Three-index conditions on a few orbitals: triplet HBSi, (8e, 9o)

The model geometry, chosen for the triplet, is linear, with these bond lengths in Å: B–Si 1.88; B–H 1.20. H is the Coulomb Hamiltonian of 8 electrons in the 9 natural orbitals of a ³A₂ CASSCF/cc-pVDZ solution, with 6 inner orbitals (4 a₁, 1 b₁, 1 b₂) kept full. This finite model is defined by its integrals in double precision, and its lower bounds say nothing about the continuum.

Orbitals (C2v labels; main atomic weights):
1 (a₁): σ(B–H); H 1s 48%, B 2p 28%
2 (a₁): σ(B–Si); Si 3s 42%, B 2p 25%, B 2s 23%
3 (a₁): σ on Si; Si 3p 45%, Si 3s 43%
4 (b₁), 5 (b₂): π(B–Si); Si 3p 53%, B 2p 46%
6 (b₁), 7 (b₂): π*(B–Si); B 2p 46%, Si 3p 45%
8 (a₁): σ*(B–Si); Si 3p 38%, B 2s 38%
9 (a₁): σ*(B–H); H 1s 43%, B 2p 37%

The determinant Φ with occupations |222110000⟩ and unpaired spins up lies at −314.0845 hartree. E is H's lowest triplet eigenvalue, in millihartree (mEh) from there, and −E will be called the correlation energy. On which orbitals must T1 and T2′ be imposed to mend the DQG lower bound?

Energy bounds are rounded outwards (lower ones down, upper ones up). The gaps and percentages that follow come from the printed numbers.

⟨H⟩ is linear in the one- and two-electron density matrices (the moments), so its minimum under conditions that every state obeys is a lower bound, here certified in interval arithmetic. The minimizing moments are called the optimum. With annihilators a, occupations n = a†a and their total N, ⟨B†B⟩ ≥ 0 for any linear combination B of monomials aa (D), a†a† (Q) or a†a (G). For aaa (T1) or a†aa (T2), the three-electron terms cancel in ⟨B†B + BB†⟩ ≥ 0. T2′ is ⟨B†B + CC†⟩ ≥ 0, where C is of type a†aa and B adds single annihilators to it. With S_z = S = 1, the sum rules are ⟨X(N↑ − 5)⟩ = ⟨X(N↓ − 3)⟩ = ⟨XS₊⟩ = 0 for X = 1 or a†a.

Full CI (1,880 ³A₂ functions) gives a state Ψ with the leading weights |222110000⟩ 0.924, |222001100⟩ 0.0086, |220112000⟩ 0.0075, |220110200⟩ 0.0075, |211211000⟩ 0.0050, |211120100⟩ 0.0050 and occupations 1.978, 1.976, 1.930, 0.990, 0.990, 0.042, 0.042, 0.033, 0.019. Ψ proves E ≤ −72.084 and is numerically exact, so a lower bound's gap to that is its own slack. DQG gives E ≥ −89.98 in 3.9 s, a gap of 17.896 mEh, or 25% of the correlation energy.

Restricted to k orbitals, T1 and T2′ are matrices with one row for each operator, or C(2k,3) + 2k C(2k,2) + 2k rows. The DQG optimum, with (uncertified) occupations 1.966, 1.961, 1.875, 1.003, 1.003, 0.061, 0.061, 0.045, 0.025, violates them by over 10⁻⁵ on 9 of the 36 pairs, 52 of the 84 triples and 120 of the 126 quadruples of orbitals. An eigenvalue is the least value of a condition's mean square over B with coefficients of norm 1. Each line below adds the conditions on one of the most violated sets to DQG, or on all sets of a size at once, as separate matrices.
orbitals | rows | lowest eigenvalue | E ≥ | DQG gap closed
{4,5} | 32 | −0.0039 | −89.95 | 0.2%
{1,3} | 32 | −0.0025 | −89.96 | 0.1%
{2,3,8} | 116 | −0.0064 | −89.78 | 1.1%
{4,5,6} | 116 | −0.0060 | −89.91 | 0.4%
{4,5,7} | 116 | −0.0060 | −89.91 | 0.4%
{4,5,6,7} | 288 | −0.0095 | −89.27 | 4.0%
{2,3,8,9} | 288 | −0.0086 | −89.04 | 5.3%
{2,3,4,6} | 288 | −0.0084 | −89.77 | 1.2%
{2,3,5,7} | 288 | −0.0084 | −89.77 | 1.2%
all pairs | 1152 | – | −89.85 | 0.7%

Now grow the best of those quadruples, 2 [σ(B–Si)], 3 [σ on Si], 8 [σ*(B–Si)] and 9 [σ*(B–H)], by adding each time the orbital that exposes the lowest eigenvalue. The DQG optimum violates T1 on the set. Take B₁ = a₉↓a₉↑a₈↓, B₂ = a₈↓a₂↓a₂↑ and B₃ = a₈↓a₃↓a₂↑ (braces are anticommutators).
rounded mean of | Ψ | DQG
{B₁†, B₁} = n₈↓n₉↑n₉↓ + (1−n₈↓)(1−n₉↑)(1−n₉↓) = 1 − n₈↓ − n₉↑ − n₉↓ + n₈↓n₉↑ + n₈↓n₉↓ + n₉↑n₉↓ | 0.9738 | 0.9709
{B₂†, B₂} = n₂↑n₂↓n₈↓ + (1−n₂↑)(1−n₂↓)(1−n₈↓) | 0.0117 | 0.0084
{B₃†, B₃} = n₂↑n₃↓n₈↓ + (1−n₂↑)(1−n₃↓)(1−n₈↓) | 0.0082 | 0.0007
{B₁†, B₂} = [n₈↓ + (1−n₈↓)]a†₉↑a†₉↓a₂↓a₂↑ = a†₉↑a†₉↓a₂↓a₂↑ | −0.0122 | −0.0220
{B₁†, B₃} = [n₈↓ + (1−n₈↓)]a†₉↑a†₉↓a₃↓a₂↑ = a†₉↑a†₉↓a₃↓a₂↑ | 0.0073 | 0.0185
{B₂†, B₃} = [n₂↑n₈↓ − (1−n₂↑)(1−n₈↓)]a†₂↓a₃↓ = −(1 − n₂↑ − n₈↓)a†₂↓a₃↓ | 0.0041 | 0.0028
For B = B₁ + 8B₂ − 21B₃, the last column gives ⟨B†B + BB†⟩ = 0.9709 + 64×0.0084 + 441×0.0007 − 16×0.0220 − 42×0.0185 − 336×0.0028 = −0.2526, against 3.4594 in Ψ.
The DQG optimum violates T2′ on the set. For B = a†₉↑a₉↓a₈↓, {B†, B} = n₈↓(1−n₉↑)n₉↓ + (1−n₈↓)n₉↑(1−n₉↓) = n₉↑ − n₈↓n₉↑ + n₈↓n₉↓ − n₉↑n₉↓ has the mean 0.0021 in Ψ, but −0.0012 in that optimum. With 288 rows on {2,3,8,9} (4.4 s), E ≥ −89.04: 5.3% of the DQG gap is closed.

Adding orbital 1, 4, 5, 6 or 7 would expose an eigenvalue of −0.011, −0.0015, −0.0015, −0.0041 or −0.0041, so 1 [σ(B–H)] is next. The previous optimum violates T1 on the enlarged set. Take B₁ = a₈↑a₃↑a₁↑ and B₂ = a₉↑a₃↑a₁↑.
rounded mean of | Ψ | optimum
{B₁†, B₁} = n₁↑n₃↑n₈↑ + (1−n₁↑)(1−n₃↑)(1−n₈↑) = 1 − n₁↑ − n₃↑ − n₈↑ + n₁↑n₃↑ + n₁↑n₈↑ + n₃↑n₈↑ | 0.0053 | 0.0033
{B₂†, B₂} = n₁↑n₃↑n₉↑ + (1−n₁↑)(1−n₃↑)(1−n₉↑) | 0.0016 | 0.0010
{B₁†, B₂} = [n₁↑n₃↑ − (1−n₁↑)(1−n₃↑)]a†₈↑a₉↑ = −(1 − n₁↑ − n₃↑)a†₈↑a₉↑ | −0.0013 | −0.0026
In the last column the cross term's size exceeds the Cauchy–Schwarz limit √(0.0033×0.0010) = 0.0018. For B = B₁ + B₂, ⟨B†B + BB†⟩ = 0.0033 + 0.0010 − 2×0.0026 = −0.0009, against 0.0043 in Ψ.
The previous optimum violates T2′ on the enlarged set. For B = a†₁↓a₂↓a₁↑, {B†, B} = n₁↑(1−n₁↓)n₂↓ + (1−n₁↑)n₁↓(1−n₂↓) = n₁↓ − n₁↑n₁↓ + n₁↑n₂↓ − n₁↓n₂↓ has the mean 0.003 in Ψ, but −0.002 in that optimum. With 580 rows on {1,2,3,8,9} (7.1 s), E ≥ −84.42: 31% of the DQG gap is closed.

Adding orbital 4, 5, 6 or 7 would expose an eigenvalue of −0.0024, −0.0024, −0.0033 or −0.0033, so 6 [π*(B–Si)] is next. The previous optimum violates T1 on the enlarged set. Take B₁ = a₈↓a₆↑a₁↓ and B₂ = a₉↓a₆↑a₁↓.
rounded mean of | Ψ | optimum
{B₁†, B₁} = n₁↓n₆↑n₈↓ + (1−n₁↓)(1−n₆↑)(1−n₈↓) = 1 − n₁↓ − n₆↑ − n₈↓ + n₁↓n₆↑ + n₁↓n₈↓ + n₆↑n₈↓ | 0.0122 | 0.0076
{B₂†, B₂} = n₁↓n₆↑n₉↓ + (1−n₁↓)(1−n₆↑)(1−n₉↓) | 0.0039 | 0.0002
{B₁†, B₂} = [n₁↓n₆↑ − (1−n₁↓)(1−n₆↑)]a†₈↓a₉↓ = −(1 − n₁↓ − n₆↑)a†₈↓a₉↓ | −0.0046 | −0.0041
In the last column the cross term's size exceeds the Cauchy–Schwarz limit √(0.0076×0.0002) = 0.0012. For B = B₁ + 2B₂, ⟨B†B + BB†⟩ = 0.0076 + 4×0.0002 − 4×0.0041 = −0.0080, against 0.0094 in Ψ.
The previous optimum violates T2′ on the enlarged set. Take B₁ = a†₆↑a₈↑a₁↑ and B₂ = a†₆↑a₉↑a₁↑.
rounded mean of | Ψ | optimum
{B₁†, B₁} = n₁↑(1−n₆↑)n₈↑ + (1−n₁↑)n₆↑(1−n₈↑) = n₆↑ − n₁↑n₆↑ + n₁↑n₈↑ − n₆↑n₈↑ | 0.0114 | 0.0119
{B₂†, B₂} = n₁↑(1−n₆↑)n₉↑ + (1−n₁↑)n₆↑(1−n₉↑) | 0.0029 | 0.0020
{B₁†, B₂} = [n₁↑(1−n₆↑) − (1−n₁↑)n₆↑]a†₈↑a₉↑ = (n₁↑ − n₆↑)a†₈↑a₉↑ | −0.0028 | −0.0063
In the last column the cross term's size exceeds the Cauchy–Schwarz limit √(0.0119×0.0020) = 0.0049. For B = B₁ + 2B₂, ⟨B†B + BB†⟩ = 0.0119 + 4×0.0020 − 4×0.0063 = −0.0053, against 0.0118 in Ψ. With 1,024 rows on {1,2,3,6,8,9} (8.8 s), E ≥ −84.18: 32% of the DQG gap is closed.

Adding orbital 4, 5 or 7 would expose an eigenvalue of −0.012, −0.0033 or −0.0076, so 4 [π(B–Si)] is next. With 1,652 rows on {1,2,3,4,6,8,9} (20 s), E ≥ −81.06: 50% of the DQG gap is closed.

Adding orbital 5 or 7 would expose an eigenvalue of −0.0067 or −0.0090, so 7 [π*(B–Si)] is next. With 2,496 rows on {1,2,3,4,6,7,8,9} (26 s), E ≥ −79.21: 60% of the DQG gap is closed.

Orbital 5 [π(B–Si)] comes last. With 3,588 rows on {1,2,3,4,5,6,7,8,9} (53 s), E ≥ −72.505: 98% of the DQG gap is closed, and 0.421 mEh (0.58% of the correlation energy) is left.

So 7 of the 9 orbitals, with 46% of the rows, bring 51% of what all 9 gain.